A spin-8 Bose gas with collision energies 0, 3, 1, 0, 3, 3, 4, 0, 2: bounds for all particle numbers

N bosons of spin f = 8 share one spatial mode, so each has 17 states. With n_F the number of pairs of total spin F = 0, 2, 4, 6, 8, 10, 12, 14, 16,
H = 3 n₂ + n₄ + 3 n₈ + 3 n₁₀ + 4 n₁₂ + 2 n₁₆.
Bound the ground-state energy E_N for every N, and the energy per pair e = lim 2E_N/N².

Bounds are rounded outwards (lower ones down, upper ones up), and the certificate's constant and x_F terms down. Gaps and percentages come from the printed numbers.

The energy per pair is linear in the fractions x_F of pairs with each F, and any condensate bounds it from above. In one Zeeman state the x_F are squared Clebsch–Gordan coefficients, and the energies are about 2 for |8⟩, 1.032 for |7⟩, 2.196 for |6⟩, 2.249 for |5⟩, 2.317 for |4⟩, 1.802 for |3⟩, 1.783 for |2⟩, 1.978 for |1⟩ and 1.835 for |0⟩. The lowest has x = (0, 0, 0, 0, 0, 0, 0, 15/31, 16/31) and the energy 32/31. Among all superpositions of two Zeeman states, the following have the two lowest interior minima. The state √p |8⟩ + √(1 − p) |5⟩ has at most 2 p² + 2.2488 (1 − p)² + (28/31) p(1 − p), which is at most 1.284 at p = 0.537. The state √p |8⟩ + √(1 − p) |4⟩ has at most 2 p² + 2.3175 (1 − p)² + 1.6310 p(1 − p), which is at most 1.478 at p = 0.559. A search over all 17 amplitudes finds nothing below the best of these, so e ≤ 1.033, with x ≈ (0, 0, 0, 0, 0, 0, 0, 0.484, 0.516).

For k = 1, …, 16, the rank-k multipole's square, N + 2 Σ R_k(F) n_F with the 6j symbol R_k(F) = 17{8 8 F; 8 8 k}, isn't negative. So G_k = Σ R_k(F) x_F ≥ −1/(N − 1), which tends to 0. Minimizing over the x_F under such conditions bounds e from below. Start from e ≥ 0 at x₀ = 1, and each time impose the violated one that gains most. Only the closest runners-up are named, and bounds come from the unrounded minima.
1. G₁ = (−72 x₀ − 69 x₂ − 62 x₄ − 51 x₆ − 36 x₈ − 17 x₁₀ + 6 x₁₂ + 33 x₁₄ + 64 x₁₆)/72 is −1 there. Imposing G₁ ≥ 0 gains nothing, but moves the minimum to x₆ = 11/28 and x₁₄ = 17/28.
2. G₃ = (−1596 x₀ − 1211 x₂ − 469 x₄ + 301 x₆ + 714 x₈ + 505 x₁₀ − 231 x₁₂ − 735 x₁₄ + 784 x₁₆)/1596 is −0.206 there. Imposing G₃ ≥ 0 gives e ≥ 0.345, at x₆ = 21/46, x₁₄ = 23/62 and x₁₆ = 123/713. In its place, G₂ (which was −0.013) would give no gain, G₄ (which was −0.34) would give no gain and G₁₂ (which was −0.081) would give no gain.
3. G₁₃ ≈ −x₀ + 0.3969 x₂ − 0.095 x₄ − 0.202 x₆ + 0.354 x₈ + 0.202 x₁₀ + 0.0282 x₁₂ + 0.001 x₁₄ + 5×10⁻⁶ x₁₆ is −0.092 there. Imposing G₁₃ ≥ 0 gives e ≥ 0.745, at x₆ ≈ 0.298, x₈ ≈ 0.169, x₁₄ ≈ 0.414 and x₁₆ ≈ 0.119. In its place, G₄ (which was −0.25) would give 0.615.
4. G₄ = (8892 x₀ + 5421 x₂ − 217 x₄ − 3759 x₆ − 2466 x₈ + 1885 x₁₀ + 3081 x₁₂ − 2535 x₁₄ + 2704 x₁₆)/8892 is −0.25 there. Imposing G₄ ≥ 0 gives e ≥ 0.966, at x₀ ≈ 0.0003, x₆ ≈ 0.0010, x₁₄ ≈ 0.5153 and x₁₆ ≈ 0.4834. In its place, G₁₂ (which was −0.063) would give 0.885.
All 16 now hold. As Σ x_F = 1,
3 x₂ + x₄ + 3 x₈ + 3 x₁₀ + 4 x₁₂ + 2 x₁₆ ≥ 0.9666 + 0.9654 G₃ + 1.84 G₁₃ + 1.838 G₄ + 0.915 x₂ + 0.5368 x₄ + 1.4598 x₈ + 0.9665 x₁₀ + 2.4843 x₁₂,
so for every N, 0.9666 N(N − 1) − 4.6434 N ≤ 2E_N ≤ (32/31) N(N − 1). This certificate is rounded.

Unrounded, the best condensate has, for k ≤ 8, G₁ ≈ 0.68, G₂ ≈ 0.27, G₃ ≈ 0.031, G₄ ≈ 0.019, G₅ ≈ 0.13, G₆ ≈ 0.21, G₇ ≈ 0.21, G₈ ≈ 0.15. With its energy rounded up to 1.033, the excess of 0.0664 over 0.9666 comes from the certificate's terms (multiplier times value in the unrounded state), led by 1.838·0.0190 for G₄ (53%) and 0.9654·0.0307 for G₃ (45%).

Any q of the bosons have at least the q-particle ground energy, so that energy per pair also bounds e. It can be taken for the plain H, or after subtracting the best multiples of the G_k.
q | levels | e ≥, plain | e ≥, with G_k | gap | time
2 | 9 | 0.000 | 0.966 | 7.0% | 1 ms
3 | 41 | 0.516 | 0.967 | 6.9% | 0.2 s
4 | 177 | 0.664 | 0.967 | 6.9% | 0.4 s
Gaps are shares of 304/153 − 1.033, the gain over the mean pair energy. So 0.967 ≤ e ≤ 1.033, with the lower bound from the row q = 3, whose own certificate isn't printed. With the energy capped at that upper bound, the linear program proves that the optimal condensate has x₀ ≤ 0.013 and a spin per boson, √(72 G₁), of 5.84 to 7.01.

At finite N, the bounds on E_N are:
N | ≥ (same certificate) | ≥ (linear program at this N) | ≤ (diagonalization) | ≤ (condensate)
4 | −3.5 | 0.0 | 4.0 | 6.2
5 | −2.0 | 0.0 | 7.8 | 10.4
6 | 0.5 | 0.8 | 12.4 | 15.5
8 | 8.4 | 8.4 | 24.8 | 29.0